Temple's bound for Be₂H₅¹²⁺ as a piece of the face-centred cubic lattice

Nuclei 1–7, of charges 1, 4, 4, 1, 1, 1, 1, are fixed at (0,0,2), (0,1,1), (1,1,0), (1,1,2), (2,1,1), (2,2,0) and (2,2,2), in units of 0.8/√2. An electron in ℝ³, at distances r₁, …, r₇ from them, has H = −½Δ − 1/r₁ − 4/r₂ − 4/r₃ − 1/r₄ − 1/r₅ − 1/r₆ − 1/r₇ in atomic units. We enclose its ground energy E from a trial function's mean ⟨H⟩ and variance σ².

Bounds are rounded outwards (lower ones down, upper ones up), and gaps come from the printed numbers. Each basis's ⟨H⟩ and Eckart's numerator are rounded up, and ρ and Eckart's denominator down.

The point group is C₁, and no two sites are equivalent. The distances, which the sums use unrounded, are
site | to 1 | to 2 | to 3 | to 4 | to 5 | to 6 | to 7 | others' charge/distance, summed | ⟨H⟩ in its 1s orbital
1 | 0 | 0.8 | 1.39 | 0.8 | 1.39 | 1.96 | 1.6 | 11.0 | −8.59
2 | 0.8 | 0 | 0.8 | 0.8 | 1.13 | 1.39 | 1.39 | 9.83 | −17.8
3 | 1.39 | 0.8 | 0 | 1.13 | 0.8 | 0.8 | 1.39 | 9.83 | −17.8
4 | 0.8 | 0.8 | 1.13 | 0 | 0.8 | 1.39 | 0.8 | 13.0 | −9.44
5 | 1.39 | 1.13 | 0.8 | 0.8 | 0 | 0.8 | 0.8 | 13.0 | −9.44
6 | 1.96 | 1.39 | 0.8 | 1.39 | 0.8 | 0 | 1.13 | 11.3 | −8.72
7 | 1.6 | 1.39 | 1.39 | 0.8 | 0.8 | 1.13 | 0 | 9.78 | −8.25

If ρ is at most the next level, then ⟨(H−E)(H−ρ)⟩ ≥ 0, so E ≥ ⟨H⟩ − σ²/(ρ − ⟨H⟩) once ⟨H⟩ < ρ. Birman–Schwinger with N Sturmian shells on each of the 7 sites and a bounded tail certifies these floors under the first three levels:
N | lowest | second | third | time
2 | −25.1 | −24.2 | −14.9 | 80 ms
4 | −20.1 | −17.8 | −12.4 | 0.1 s
6 | −19.4 | −16.7 | −12.1 | 0.7 s
8 | −19.20 | −16.35 | −12.04 | 4.3 s
So take ρ = −16.4.

As a first trial function u, add up
2e^(−1.5r₂²) + 10e^(−12r₂²);
2e^(−1.5r₃²) + 10e^(−12r₃²).
With T = −½Δ and V = T − H, normalized u has ⟨T⟩ = 6.46, ⟨V⟩ = 24.50, ‖Tu‖² = 149.4, 2⟨Tu,Vu⟩ = 517.0 and ⟨V²⟩ = 781.0. So ⟨H⟩ is in [−18.05, −18.04] and σ² = ‖Hu‖² − ⟨H⟩² ≈ 149.4 − 517.0 + 781.0 − 325.7, from unrounded integrals, is at most 87.7, which gives E ≥ −18.05 − 87.7/1.64 ≥ −71.6.

Now give each site Gaussians with exponents 0.3×2.5ʲ, j = 0–31 for s, 1–10 for p, 1–6 for d and 2–4 for f; the interval integrals take 72 s. Temple uses the Ritz vector, and Lehmann's bound is Temple's maximized over the basis, which grows in j or in angular momentum, whichever gives the smaller σ². The split is the percentage of σ² within 0.03 of a site, from 0.03 to 0.3, and beyond 0.3 (uncertified).
basis | size | ⟨H⟩ | σ² ≤ | split | Temple | Lehmann | its gap/(−E)
s, j≤3 | 28 | −17.96 | 64.6 | 33/54/13 | −59.4 | −55.4 | 196%
s, j≤6 | 49 | −18.80 | 52.5 | 80/16/4 | −40.7 | −36.3 | 92%
s, j≤10 | 77 | −18.83 | 13.4 | 76/7/17 | −24.4 | −23.9 | 27%
s, j≤15 | 112 | −18.83 | 4.21 | 25/22/53 | −20.6 | −20.5 | 8.8%
sp, j≤15 | 322 | −19.056 | 1.25 | 81/5/14 | −19.53 | −19.52 | 2.4%
sp, j≤20 | 357 | −19.056 | 0.346 | 32/17/51 | −19.19 | −19.18 | 0.65%
spd, j≤20 | 567 | −19.0625 | 0.124 | 84/5/11 | −19.110 | −19.108 | 0.24%
spd, j≤25 | 602 | −19.0625 | 0.0307 | 35/19/46 | −19.075 | −19.073 | 0.055%
spdf, j≤25 | 749 | −19.06278 | 0.0135 | 80/8/12 | −19.0679 | −19.0675 | 0.025%
spdf, j≤31 | 791 | −19.06278 | 0.00364 | 23/30/47 | −19.0642 | −19.0639 | 0.0059%
In the last row Temple's bound is 0.00364/2.66 ≈ 0.0014 under ⟨H⟩, and beats the Sturmian floor −19.20.

Raising the top exponent from 2.7×10⁷ to 2.7×10⁹ divides σ² by 4.0 and lifts Temple's bound by 0.035, while the unrounded ⟨H⟩ moves by less than 10⁻⁹. A missing cusp costs variance in proportion to (charge × ψ)² at the site. The best ψ has |ψ| = 0.12 at {1}, |ψ| = 3.1 at {2}, |ψ| = 3.1 at {3}, |ψ| = 0.21 at {4}, |ψ| = 0.22 at {5}, |ψ| = 0.13 at {6} and |ψ| = 0.029 at {7}, which, counting every site, predicts shares of <1%, 50%, 50%, <1%, <1%, <1% and <1%; within 0.03 of the sites, the row spd, j≤20 has <1%, 50%, 50%, <1%, <1%, <1% and <1%.

Leaving out some of the 791 functions moves the two unrounded bounds as follows:
left out | ⟨H⟩ rises by | Lehmann falls by
j>10 | 0.00013 | 3.3
exponents up to 0.75 | 7.3×10⁻⁶ | 7.6×10⁻⁵
p | 0.012 | 0.21
d | 0.0036 | 0.050
f | 0.00023 | 0.0053
those on {1} | 0.00014 | 0.0042
those on {2} | 0.42 | 0.35
those on {3} | 0.42 | 0.35
those on {4} | 0.00035 | 0.012
those on {5} | 0.00037 | 0.012
those on {6} | 0.00015 | 0.0046
those on {7} | 7.7×10⁻⁶ | 0.00026

The second level's floor from N = 2, −24.2, is under E itself and can't serve as ρ. With ρ = −17.8 from N = 4, Temple's last gap would be 0.0029 in place of 0.0014. Lehmann's method with two levels under ρ = −12.1 gives E ≥ −19.0632. Its floor for the second level, with the second Ritz value, puts that level in [−16.11817, −16.11774], which is [2.94461, 2.94546] above E. By Eckart's inequality, at most (⟨H⟩ − E)/(ρ − E) ≤ 0.00042/2.66 ≤ 0.00016 of the last Ritz vector's squared norm lies outside the true state. Altogether −19.0632 ≤ E ≤ −19.06278.